When does the well r³/(1 + r)⁷ first bind in the s wave? Pointwise and averaged bounds

Take H = −∇² − g v(r) (ħ = 1, mass ½) in the continuum in three dimensions, with v(r) = r³/(1 + r)⁷. Bound states with ℓ = 0 appear at g = g₁, g₂, …. Write the radial function at zero energy as f/r, and bound g₁ by iterating from f₀ = 1 − 1/(1 + r). Compare the start 1 − 1/(1 + r)², and the case of v multiplied by 1/(1 + r)².

Bounds are rounded outwards (lower ones down, upper ones up), and Temple's parameter ρ is rounded down. Errors and gaps come from the printed numbers.

Let h = Gf be the bounded solution of −h″ = v f with h(0) = 0. G has a positive kernel and eigenvalues 1/gⱼ, so g₁ lies between the extremes of f/Gf for any positive f (Collatz–Wielandt). Put fₙ₊₁ = Gfₙ and y = 1 + r.

v f₀ = 1/y⁴ − 4/y⁵ + 6/y⁶ − 4/y⁷ + 1/y⁸
f₁ = 1/42 − 1/(6y²) + 1/(3y³) − 3/(10y⁴) + 2/(15y⁵) − 1/(42y⁶)
f₀/f₁ has an interior minimum just above 40 at r ≈ 8.7, and has its maximum, from the slopes, 1/(1/105) = 105 at r = 0.
v f₁ = 1/(42y⁴) − 1/(14y⁵) − 2/(21y⁶) + 17/(21y⁷) − 9/(5y⁸) + 11/(5y⁹) − 58/(35y¹⁰) + 27/(35y¹¹) − 43/(210y¹²) + 1/(42y¹³)
f₂ = 1/1848 − 1/(252y²) + 1/(168y³) + 1/(210y⁴) − 17/(630y⁵) + 3/(70y⁶) − 11/(280y⁷) + 29/(1260y⁸) − 3/(350y⁹) + 43/(23100y¹⁰) − 1/(5544y¹¹)
f₁/f₂ has its minimum (1/42)/(1/1848) = 44 at r = ∞, and has its maximum, from the slopes, (1/105)/(3/15400) = 440/9 ≈ 48.889 at r = 0.
v f₂ = 1/(1848y⁴) − 1/(616y⁵) − 13/(5544y⁶) + 4/(231y⁷) − 1/(40y⁸) − 7/(360y⁹) + 37/(280y¹⁰) − 71/(280y¹¹) + 83/(280y¹²) − 143/(600y¹³) + 299/(2200y¹⁴) − 1079/(19800y¹⁵) + 97/(6600y¹⁶) − 37/(15400y¹⁷) + 1/(5544y¹⁸)
f₃ = 1/83776 − 1/(11088y²) + 1/(7392y³) + 13/(110880y⁴) − 2/(3465y⁵) + 1/(1680y⁶) + 1/(2880y⁷) − 37/(20160y⁸) + 71/(25200y⁹) − 83/(30800y¹⁰) + 13/(7200y¹¹) − 23/(26400y¹²) + 83/(277200y¹³) − 97/(1386000y¹⁴) + 37/(3696000y¹⁵) − 1/(1507968y¹⁶)
f₂/f₃ has its minimum (1/1848)/(1/83776) = 136/3 ≈ 45.333 at r = ∞, and has its maximum, from the slopes, (3/15400)/(793/188496000) = 36720/793 ≈ 46.305 at r = 0. Then f₄ is found in the same way, but not written out.

G is symmetric, so aᵢ₊ⱼ = ∫₀^∞ v fᵢ fⱼ dr depends only on i + j, and each aₖ/aₖ₊₁ is a Rayleigh quotient above g₁.
a₀ = 1/3 − 5/4 + 2 − 5/3 + 5/7 − 1/8 = 1/168 ≈ 0.005952381
a₁ = 8/63063 ≈ 0.0001268573, a₀/a₁ = 3003/64 ≈ 46.92188
a₂ = 131/47500992 ≈ 2.757837×10⁻⁶, a₁/a₂ = 78336/1703 ≈ 45.99883
a₃ = 241/4005916992 ≈ 6.016101×10⁻⁸, a₂/a₃ = 33143/723 ≈ 45.84094
a₄ = 281/213968218464 ≈ 1.313279×10⁻⁹, a₃/a₄ = 592137/12926 ≈ 45.80976

Temple's inequality needs a number ρ ≤ g₂. Here Tr G = ∫ r v dr = 1/30 ≈ 0.033333, so g₁ ≤ a₁/a₂ ≤ 46 gives g₂ ≥ 1/(1/30 − 1/46) ≥ 86.2. With ρ = 86.2, g₁ ≥ (ρaₖ₊₁ − aₖ)/(ρaₖ₊₂ − aₖ₊₁) if the numerator is positive, and k = 0 gives about 0.00498272/0.000110868. The row for fₙ gives the extremes of fₙ₋₁/fₙ, and then Temple's lower and Rayleigh's upper bound from the unrounded moments up to a₂ₙ, each pair with its relative gap.

iterate | least ratio | greatest | gap/g₁ | Temple | Rayleigh | gap/g₁
f₁ | 40.0 | 105.0 | 142% | 44.94 | 46.00 | 2.3%
f₂ | 44.0 | 48.9 | 11% | 45.774 | 45.8098 | 0.078%
f₃ | 45.33 | 46.31 | 2.1% | 45.8003 | 45.80190 | 0.0035%
f₄ | 45.69 | 45.901 | 0.46% | 45.801463 | 45.801536 | 0.00016%

A validated node count gives 45.8015183 < g₁ < 45.8015184, and g₂ ≈ 212.4. Measured from the middle of that interval, the last step divided the least ratio's error by 4.2 and Rayleigh's by 22. Knowing g₂ ≥ 212 would raise Temple's bound at f₂ to 45.80116, and cut its error from 0.060% to 0.00078%.

Starting instead from f₀ = 1 − 1/(1 + r)²:
v f₀ = 1/y⁴ − 3/y⁵ + 2/y⁶ + 2/y⁷ − 3/y⁸ + 1/y⁹
f₁ = 5/168 − 1/(6y²) + 1/(4y³) − 1/(10y⁴) − 1/(15y⁵) + 1/(14y⁶) − 1/(56y⁷)
f₀/f₁ has its minimum 1/(5/168) = 168/5 = 33.6 at r = ∞, and has its maximum, from the slopes, 2/(11/840) = 1680/11 ≈ 152.73 at r = 0. Indeed f₀ − (168/5)f₁ = z²(1 − z)(115 − 95z − 11z² + 45z³ − 15z⁴)/25 ≥ 0, with z = 1/y.
v f₁ = 5/(168y⁴) − 5/(56y⁵) − 13/(168y⁶) + 121/(168y⁷) − 27/(20y⁸) + 23/(20y⁹) − 39/(140y¹⁰) − 93/(280y¹¹) + 281/(840y¹²) − 1/(8y¹³) + 1/(56y¹⁴)
f₂ = 101/144144 − 5/(1008y²) + 5/(672y³) + 13/(3360y⁴) − 121/(5040y⁵) + 9/(280y⁶) − 23/(1120y⁷) + 13/(3360y⁸) + 31/(8400y⁹) − 281/(92400y¹⁰) + 1/(1056y¹¹) − 1/(8736y¹²)
f₁/f₂ has its minimum (5/168)/(101/144144) = 4290/101 ≈ 42.475 at r = ∞, and has its maximum, from the slopes, (11/840)/(1853/7207200) = 94380/1853 ≈ 50.934 at r = 0.
a₀ = 1/3 − 3/4 + 1/5 + 5/6 − 5/7 − 1/8 + 1/3 − 1/10 = 3/280 ≈ 0.01071429
a₁ = 4421/20180160 ≈ 0.0002190766, a₀/a₁ = 216216/4421 ≈ 48.90658
a₂ = 11201/2370251520 ≈ 4.725659×10⁻⁶, a₁/a₂ = 5711932/123211 ≈ 46.35895
So a₁/a₂ gives g₁ ≤ 46.36, an error of 1.2% instead of 0.43%, and f₁/f₂ lies between 42.4 and 51.0, a gap of 19% instead of 11%.

For v multiplied by 1/(1 + r)², from f₀ = 1 − 1/(1 + r):
v f₀ = 1/y⁶ − 4/y⁷ + 6/y⁸ − 4/y⁹ + 1/y¹⁰
f₁ = 1/504 − 1/(20y⁴) + 2/(15y⁵) − 1/(7y⁶) + 1/(14y⁷) − 1/(72y⁸)
f₀/f₁ has an interior minimum just above 376 at r ≈ 1.5, and has its maximum, from the slopes, 1/(1/630) = 630 at r = 0.
v f₁ = 1/(504y⁶) − 1/(168y⁷) + 1/(168y⁸) − 1/(504y⁹) − 1/(20y¹⁰) + 17/(60y¹¹) − 97/(140y¹²) + 19/(20y¹³) − 1991/(2520y¹⁴) + 67/(168y¹⁵) − 19/(168y¹⁶) + 1/(72y¹⁷)
f₂ = 29/5765760 − 1/(10080y⁴) + 1/(5040y⁵) − 1/(7056y⁶) + 1/(28224y⁷) + 1/(1440y⁸) − 17/(5400y⁹) + 97/(15400y¹⁰) − 19/(2640y¹¹) + 1991/(393120y¹²) − 67/(30576y¹³) + 19/(35280y¹⁴) − 1/(17280y¹⁵)
f₁/f₂ has an interior minimum just above 392 at r ≈ 1.8, and has its maximum, from the slopes, (1/630)/(797/201801600) = 320320/797 ≈ 401.91 at r = 0.
a₀ = 1/5 − 5/6 + 10/7 − 5/4 + 5/9 − 1/10 = 1/1260 ≈ 0.0007936508
a₁ = 1549/771891120 ≈ 2.006760×10⁻⁶, a₀/a₁ = 612612/1549 ≈ 395.4887
a₂ ≈ 5.091333×10⁻⁹, a₁/a₂ = 758142560/1923477 ≈ 394.1521
a₃ ≈ 1.292099×10⁻¹¹, a₂/a₃ ≈ 394.0358
a₄ ≈ 3.279251×10⁻¹⁴, a₃/a₄ ≈ 394.0226
Tr G = 1/280 ≈ 0.0035714 and g₁ ≤ a₁/a₂ ≤ 394.2 allow ρ = 966. Temple's quotient at f₂ is about (7.3903440×10⁻⁹)/(1.8756573×10⁻¹¹), so the moments give 394.0135 ≤ g₁ ≤ 394.0227, while f₁/f₂ lies between 392.0 and 402.0. These gaps are 0.0023% and 2.5% of the node count's g₁ ≈ 394.02.